# A lower bound for every wave function made of electron pairs in fixed orbitals: 8 electrons in 6 orbitals of the singlet [CH]C(F)=C=S with its F–C2–C4–S dihedral at 130°

The singlet C₃HFS (SMILES [CH]C(F)=C=S, with its heavy atoms numbered from the left), turned about its C2–C4 bond so that the dihedral F–C2–C4–S is 130° (from 180°). Bond lengths in Å: C2–C4 1.37; C4–S 1.55. We keep 8 electrons in 6 localized RHF/6-31G* orbitals, and freeze the other 36. Filled in the mean field: 1 = p(F), 2 = π(C4–S), 3 = π′(C4–S), 4 = sp(C1). Empty: 5 = π*(C4–S), 6 = π*(C2–C4–S). Only h_pp and the Coulomb and exchange integrals are kept, as no others matter below.

H = Σ h_pq E_pq + ½ Σ (pq|rs) (E_pq E_rs − δ_qr E_ps), where E_pq = a†_p↑ a_q↑ + a†_p↓ a_q↓. It is defined by these rounded integrals, in units of 5 millihartree, with h_pq = h_qp and (pq|rs) = (qp|rs) = (rs|pq). Any others are zero.
h11 = −523, h22 = −462, h33 = −455, h44 = −421, h55 = −412, h66 = −407
(11|11) = 177, (11|22) = 31, (11|33) = 31, (11|44) = 45, (11|55) = 40, (11|66) = 51, (22|22) = 85, (22|33) = 77, (22|44) = 36, (22|55) = 75, (22|66) = 66, (33|33) = 84, (33|44) = 35, (33|55) = 67, (33|66) = 66, (44|44) = 108, (44|55) = 52, (44|66) = 49, (55|55) = 91, (55|66) = 82, (66|66) = 91
(16|16) = 3, (23|23) = 4, (24|24) = 2, (25|25) = 18, (26|26) = 2, (35|35) = 2, (36|36) = 13, (45|45) = 11, (46|46) = 1, (56|56) = 3

Proved bounds are rounded outwards, the gaps between them come from the printed numbers, and a number after “at most” is rounded up. Means, estimates and other approximate numbers below are rounded one at a time, so a list of them can miss its exact total in the last digit, and one that shows as zero may just be small.

Let E be the lowest energy of 8 electrons among states in which each of these orbitals is either empty or doubly occupied (seniority zero). They include perfect pairing, the antisymmetrized geminal power and pair coupled cluster in these orbitals, so a lower bound on E limits the expectation value of H in any of those wave functions.

## Pairs as hard-core bosons

Let b_p = a_p↓ a_p↑ and N_p = b_p†b_p, which is 0 or 1. The b of different orbitals commute, and b_p b_p† = 1 − N_p. On these states
H = Σ_p (2 h_pp + (pp|pp)) N_p + Σ_{p<q} (4 (pp|qq) − 2 K_pq) N_p N_q + Σ_{p<q} K_pq (b_p†b_q + b_q†b_p),
with K_pq = (pq|pq). Count departures from the mean-field state Φ by x_i = 1 − N_i for its filled orbitals and x_a = N_a for its empty ones. Then the first two sums are
D = −2260 + 441 x1 + 275 x2 + 262 x3 + 274 x4 + 141 x5 + 167 x6 + 124 x1x2 + 124 x1x3 + 180 x1x4 − 160 x1x5 − 198 x1x6 + 300 x2x3 + 140 x2x4 − 264 x2x5 − 260 x2x6 + 140 x3x4 − 264 x3x5 − 238 x3x6 − 186 x4x5 − 194 x4x6 + 322 x5x6

## A trial state

Moving a pair from i to a raises D by some Δ. If that were the only excitation, it would have the amplitude −t, with t = K/(Δ/2 + √(Δ²/4 + K²)), and would lower the energy by K t. These are the main ones.

| i → a | K | Δ | t | K t |
| --- | --- | --- | --- | --- |
| 1 → 6 | 3 | 410 | 0.007 | 0.02 |
| 2 → 5 | 18 | 152 | 0.1168 | 2.10 |
| 2 → 6 | 2 | 182 | 0.011 | 0.02 |
| 3 → 5 | 2 | 139 | 0.014 | 0.03 |
| 3 → 6 | 13 | 191 | 0.068 | 0.88 |
| 4 → 5 | 11 | 229 | 0.048 | 0.53 |
| 4 → 6 | 1 | 247 | 0.004 | 0.00 |

Tuning the amplitudes numerically for the lowest energy gives
ψ = exp(−0.01 b6†b1 − 0.12 b5†b2 − 0.01 b6†b2 − 0.01 b5†b3 − 0.07 b6†b3 − 0.05 b5†b4) Φ.
Summing exactly over its 13 configurations gives ⟨x⟩ ≈ (0.000, 0.014, 0.005, 0.002, 0.017, 0.005). D has the mean −2256.274 and the hops −7.229, both rounded up, so E ≤ −2263.50.

## A nearly linear bound on D

The squares will need a positive multiple of each x, so first get rid of most of D's products. They are large, but they are nearly those of the square of the total charge. With y_i = −x_i and y_a = x_a, the sum Σ y is zero, so we may subtract (Σ λ_p y_p)(Σ y). That takes λ_p + λ_q from the coefficient of each y_p y_q, and λ_p from that of x_p, as x² = x. If every y_p y_q had the same coefficient, taking each λ to be half of it would remove them all. In general we tune the λ numerically for the best final bound, together with the bounds on the products that remain. That tuning allows the square of any combination of the b, or of the b†, and not only the simpler squares in the next section. Tuning the λ, with general squares and nothing rounded, reaches a lower bound of about −2263.53 (computed, not proved). With
λ = (16, 108, 108, 30, 156, 164),
D = −2260 + 425 x1 + 167 x2 + 154 x3 + 244 x4 − 15 x5 + 3 x6 + 134 x1x4 + 12 x1x5 − 18 x1x6 + 84 x2x3 + 2 x2x4 + 12 x2x6 + 2 x3x4 + 34 x3x6 + 2 x5x6
Keep each positive product k_ia x_i x_a whose filled and empty orbitals are joined by a hop, and drop the other positive products. Bound each negative one by its own x, using x_p (1 − x_q) ≥ 0:
−18 x1x6 ≥ −18 x1
That leaves
D ≥ −2260 + 407 x1 + 167 x2 + 154 x3 + 244 x4 − 15 x5 + 3 x6 + 12 x2x6 + 34 x3x6

## Squares that vanish to first order

To first order in its amplitudes, a state like ψ is annihilated by B_i = b_i† + Σ_a t_ia b_a† and by B_a = b_a + Σ_i t_ia b_i. Subtract Σ z_p B_p†B_p from H. Subtract the square of b_i†b_a + t_ia too, with the weight k_ia, which uses up a kept product and costs k_ia t_ia². That removes the hop between i and a exactly if t_ia = K_ia/(z_i + z_a + k_ia). The squares of the B also contain z_p x_p + r_p (1 − x_p), where r_p = Σ_q z_q t_pq², which we round up, and the r are what lowers the bound. A hop c between two filled or two empty orbitals becomes a square when |c| (x_p + x_q) is added, so that is taken from the x too. The z should be as large as all this allows. Subtracting μ Σ y trades the filled orbitals' coefficients against the empty ones'. The numerically tuned value μ = −83 leaves room for
z = (323.9, 79.5, 67.4, 159.4, 66.7, 83.5)
B1 = b1† + (3/407.4) b6†
B2 = b2† + (18/146.2) b5† + (2/175) b6†
B3 = b3† + (2/134.1) b5† + (13/184.9) b6†
B4 = b4† + (11/226.1) b5† + (1/242.9) b6†
B5 = b5 + (18/146.2) b2 + (2/134.1) b3 + (11/226.1) b4
B6 = b6 + (3/407.4) b1 + (2/175) b2 + (13/184.9) b3 + (1/242.9) b4

The squares' cross terms also change the hops between two filled or two empty orbitals, to c = K_pq − Σ_s z_s t_ps t_qs. The table below adds up their unrounded sizes for each orbital, and rounds up. The c are about
−0.01 for 1–2, −0.04 for 1–3, 0.00 for 1–4, 3.81 for 2–3, 1.60 for 2–4, −0.07 for 3–4, 2.79 for 5–6

| orbital | coefficient of x, with μ | z | r | sizes of its leftover hops | what is left |
| --- | --- | --- | --- | --- | --- |
| 1 | 324 | 323.9 | 0.005 | 0.06 | 0.045 |
| 2 | 84 | 79.5 | 1.022 | 5.42 | 0.102 |
| 3 | 71 | 67.4 | 0.428 | 3.93 | 0.098 |
| 4 | 161 | 159.4 | 0.16 | 1.68 | 0.08 |
| 5 | 68 | 66.7 | 1.598 | 2.79 | 0.108 |
| 6 | 86 | 83.5 | 0.364 | 2.79 | 0.074 |

No leftover is negative. The terms k t² add up to at most 0.17. Hence E ≥ −2260 − 0.005 − 1.022 − 0.428 − 0.16 − 1.598 − 0.364 − 0.17 = −2263.747.

The lower bound is at most 0.25 below the upper bound. Evaluating each nonnegative part in ψ shows where that slack lies.

| part | slack |
| --- | --- |
| the squares for the filled orbitals | 0.01 |
| the squares for the empty orbitals | 0.01 |
| the squares for the leftover hops | 0.20 |
| the squares of the b_i†b_a + t | 0.00 |
| the products that were dropped or bounded | 0.01 |
| the leftover terms in x, and rounding | 0.01 |
| rounding of the total and of the rows above | 0.01 |

## Putting the other hops to work

A hop K between two filled or two empty orbitals was paid for by the plain square of b_p + b_q or its adjoint, which doesn't vanish on ψ. Use the square of B_p + B_q instead. It pays for part of the main hops as well, and should win back up to about K Σ_s (t_ps + t_qs)².

| hop | K | estimated gain |
| --- | --- | --- |
| 2–3 | 4 | 0.10 |
| 2–4 | 2 | 0.06 |
| 5–6 | 3 | 0.08 |

Do this for 2–3, 2–4 and 5–6. So subtract Σ Z_pq B_p†B_q, where the matrix Z has z on its diagonal and these K off it, and is positive definite. The amplitudes must now solve Σ_j Z_ij t_ja + Σ_b t_ib Z_ba + k_ia t_ia = K_ia, and r_p = Σ t_pq Z_qs t_sp. With μ = −84, take
z = (322.9, 83.3, 70.1, 159.6, 70.3, 87.1)
B1 = b1† − 0.0001 b5† + 0.0073 b6†
B2 = b2† + 0.1162 b5† + 0.0075 b6†
B3 = b3† + 0.0095 b5† + 0.0677 b6†
B4 = b4† + 0.0468 b5† + 0.0034 b6†
B5 = b5 − 0.0001 b1 + 0.1162 b2 + 0.0095 b3 + 0.0468 b4
B6 = b6 + 0.0073 b1 + 0.0075 b2 + 0.0677 b3 + 0.0034 b4

The squares' cross terms also change the hops between two filled or two empty orbitals, to c = K_pq − Z_pq − Σ t_ps Z_su t_uq. The table below adds up their unrounded sizes for each orbital, and rounds up. The c are about
−0.01 for 1–2, −0.04 for 1–3, 0.00 for 1–4, −0.15 for 2–3, −0.39 for 2–4, −0.06 for 3–4, −0.18 for 5–6

| orbital | coefficient of x, with μ | z | r | sizes of its leftover hops | what is left |
| --- | --- | --- | --- | --- | --- |
| 1 | 323 | 322.9 | 0.005 | 0.06 | 0.045 |
| 2 | 83 | 83.3 | 0.96 | 0.54 | 0.12 |
| 3 | 70 | 70.1 | 0.41 | 0.25 | 0.06 |
| 4 | 160 | 159.6 | 0.156 | 0.46 | 0.096 |
| 5 | 69 | 70.3 | 1.512 | 0.18 | 0.032 |
| 6 | 87 | 87.1 | 0.35 | 0.18 | 0.07 |

No leftover is negative. Rounding the amplitudes leaves hops between filled and empty orbitals whose sizes add up to at most 0.046. The terms k t² add up to at most 0.157. Hence E ≥ −2260 − 0.005 − 0.96 − 0.41 − 0.156 − 1.512 − 0.35 − 0.046 − 0.157 = −2263.596.

The lower bound is at most 0.10 below the upper bound. Evaluating each nonnegative part in ψ shows where that slack lies.

| part | slack |
| --- | --- |
| the squares for the filled orbitals | 0.01 |
| the squares for the empty orbitals | 0.01 |
| the squares for the leftover hops | 0.01 |
| the squares of the b_i†b_a + t | 0.00 |
| the products that were dropped or bounded | 0.01 |
| the leftover terms in x, and rounding | 0.05 |
| rounding of the total and of the rows above | 0.01 |

## Testing a natural-orbital functional

Piris's functional PNOF7 prescribes the means of x_p x_q and b_p†b_q directly, without a wave function. Pair the orbitals as 2–5 and 3–6, and let φ_p = √(⟨x_p⟩(1 − ⟨x_p⟩)). The two orbitals of a pair are excited together, with ⟨b_i†b_a⟩ = −φ_i. Orbitals of different pairs are excited independently, and yet have ⟨b_p†b_q⟩ = −φ_p φ_q. With ⟨x⟩ = 0.015 and 0.005 for the pairs, which is near its minimum, and 0 for any other orbital, its energy is about −2263.16. That is above the proved bound, so this test doesn't rule these means out.

## Result

So, rounding outwards, −2263.60 ≤ E ≤ −2263.50 is proved for this Hamiltonian. The window is 0.10 wide (about 0.50 millihartree), against the 3.5 by which the upper bound lies below the mean-field determinant. Diagonalizing in floating point gives E ≈ −2263.52, which isn't part of the proof.